Excited levels of a donor with a Gaussian central cell, bounded by tangent power laws

In the continuum in three dimensions, H = −½∇² + V(r) in atomic units, with V(r) = −1/r − 0.5e^(−4r²). A level (n,ℓ) has n radial nodes and angular momentum ℓ. Bound (0,5), (1,4), (2,2), (3,1), (0,8), (3,4), (6,0), (2,8) and (0,12), with errors relative to each level's binding energy.

Bounds are rounded outwards (lower ones down, upper ones up). Errors and gaps come from the printed numbers.

Here V′ = 1/r² + 4r e^(−4r²) is positive, and V″ = (4 − 32r²)e^(−4r²) − 2/r³. If V is a convex function of h(r), each tangent c + a h lies below V and bounds every level from below, by min–max. Concavity gives upper bounds. Any contact radius t is valid. The tables round the best t, and give the tangent's a and c, the level in the potential a h, and the bound that results. Errors are measured from the middle of the node count's intervals, in the last table.

For h = r², rV″ − V′ = −3/r² − 32r³e^(−4r²) is negative, so V is concave in h. Then a = 0.5/t³ + 2e^(−4t²) and c = (−0.5 − 2t²)e^(−4t²) − 1.5/t. The oscillator gives E ≤ c + M√(0.5a), with M = 4n + 2ℓ + 3. This is best where t³V′ = t + 4t⁴e^(−4t²) equals 0.25M².
level | M | t | a | c | level of a h | upper | error
(0,5) | 13 | 42 | 6.749×10⁻⁶ | −0.03571 | 0.02388 | −0.0118 | 15%
(1,4) | 15 | 56 | 2.847×10⁻⁶ | −0.02679 | 0.01790 | −0.0088 | 37%
(2,2) | 15 | 56 | 2.847×10⁻⁶ | −0.02679 | 0.01790 | −0.0088 | 56%
(3,1) | 17 | 72 | 1.3396×10⁻⁶ | −0.02083 | 0.01391 | −0.0069 | 66%
(0,8) | 19 | 90 | 6.8587×10⁻⁷ | −0.016667 | 0.011127 | −0.00554 | 10%
(3,4) | 23 | 132 | 2.174×10⁻⁷ | −0.011364 | 0.007583 | −0.00378 | 52%
(6,0) | 27 | 182 | 8.294×10⁻⁸ | −0.00824 | 0.00550 | −0.0027 | 74%
(2,8) | 27 | 182 | 8.294×10⁻⁸ | −0.008242 | 0.005498 | −0.00274 | 34%
(0,12) | 27 | 182 | 8.294×10⁻⁸ | −0.008242 | 0.005498 | −0.00274 | 7.4%

For h = −1/r^(3/2), rV″ + 5V′/2 = 0.5/r² + (14r − 32r³)e^(−4r²) is positive, so V is convex in h. Then a = 2√t (1 + 4t³e^(−4t²))/3 and c = (16t² − 3)e^(−4t²)/6 − 1/(3t). By scaling, E ≥ c + 0.5ε(2a)⁴, where ε is a node-count bound for −∇² − 1/r^(3/2).
level | ε | t | a | c | level of a h | lower | error
(0,5) | −0.0000026274 | 34 | 3.8873 | −0.009804 | −0.004800 | −0.01461 | 5.2%
(1,4) | −0.0000036803 | 31 | 3.712 | −0.01075 | −0.00559 | −0.0164 | 18%
(2,2) | −0.00002039 | 17.3 | 2.7729 | −0.01927 | −0.00964 | −0.0290 | 45%
(3,1) | −0.00003862 | 14 | 2.4944 | −0.02381 | −0.01196 | −0.0358 | 79%
(0,8) | −0.00000021919 | 78 | 5.8878 | −0.004274 | −0.002107 | −0.00639 | 3.5%
(3,4) | −0.0000010267 | 47 | 4.5704 | −0.007092 | −0.003584 | −0.01068 | 37%
(6,0) | −0.00001383 | 19.7 | 2.959 | −0.016920 | −0.008482 | −0.0255 | 147%
(2,8) | −0.000000092377 | 105 | 6.831 | −0.003175 | −0.001609 | −0.00479 | 16%
(0,12) | −0.000000023398 | 165 | 8.5635 | −0.0020202 | −0.0010066 | −0.003027 | 2.3%

For h = −1/√r, rV″ + 3V′/2 = (10r − 32r³)e^(−4r²) − 0.5/r² is negative, so V is concave in h. Then a = 2/√t + 8t^(5/2) e^(−4t²) and c = 1/t + (8t² − 0.5)e^(−4t²). By scaling, E ≤ c + 0.5ε(2a)^(4/3), where ε is a node-count bound for −∇² − 1/√r.
level | ε | t | a | c | level of a h | upper | error
(0,5) | −0.1413 | 37 | 0.32880 | 0.027027 | −0.040401 | −0.01337 | 3.7%
(1,4) | −0.13768 | 40 | 0.3162 | 0.02500 | −0.03737 | −0.0123 | 11%
(2,2) | −0.14919 | 32 | 0.35355 | 0.03125 | −0.04699 | −0.0157 | 22%
(3,1) | −0.14401 | 35 | 0.33806 | 0.02857 | −0.04273 | −0.0141 | 30%
(0,8) | −0.10829 | 83 | 0.219529 | 0.012048 | −0.018068 | −0.00602 | 2.5%
(3,4) | −0.11021 | 79 | 0.225018 | 0.012658 | −0.019004 | −0.00634 | 19%
(6,0) | −0.11012 | 79 | 0.2250 | 0.01266 | −0.01899 | −0.0063 | 39%
(2,8) | −0.092239 | 134 | 0.17277 | 0.007463 | −0.011183 | −0.00372 | 10%
(0,12) | −0.084964 | 172 | 0.152499 | 0.0058140 | −0.0087217 | −0.002907 | 1.7%

A validated node count gives the true levels. They are shown with the gap between the best bounds above and the uncertified mean radius:
level | E between | envelope gap | ⟨r⟩
(0,5) | −0.01388889 and −0.01388888 | 8.9% | 39.0
(1,4) | −0.01388889 and −0.01388888 | 30% | 44.0
(2,2) | −0.020001 and −0.020000 | 66% | 34.5
(3,1) | −0.020018 and −0.020017 | 108% | 36.5
(0,8) | −0.006173 and −0.006172 | 6.0% | 85.5
(3,4) | −0.007813 and −0.007812 | 56% | 86.0
(6,0) | −0.01032 and −0.01031 | 186% | 72.7
(2,8) | −0.004133 and −0.004132 | 26% | 146
(0,12) | −0.0029586 and −0.0029585 | 4.1% | 176

Of the eight steps between these levels in order of energy, the envelopes prove (2,2) < (0,5), (0,8) < (2,8) and (2,8) < (0,12). Concavity in r² itself (Baumgartner–Grosse–Martin) puts (2,2) below (1,4), in fact by 0.0061.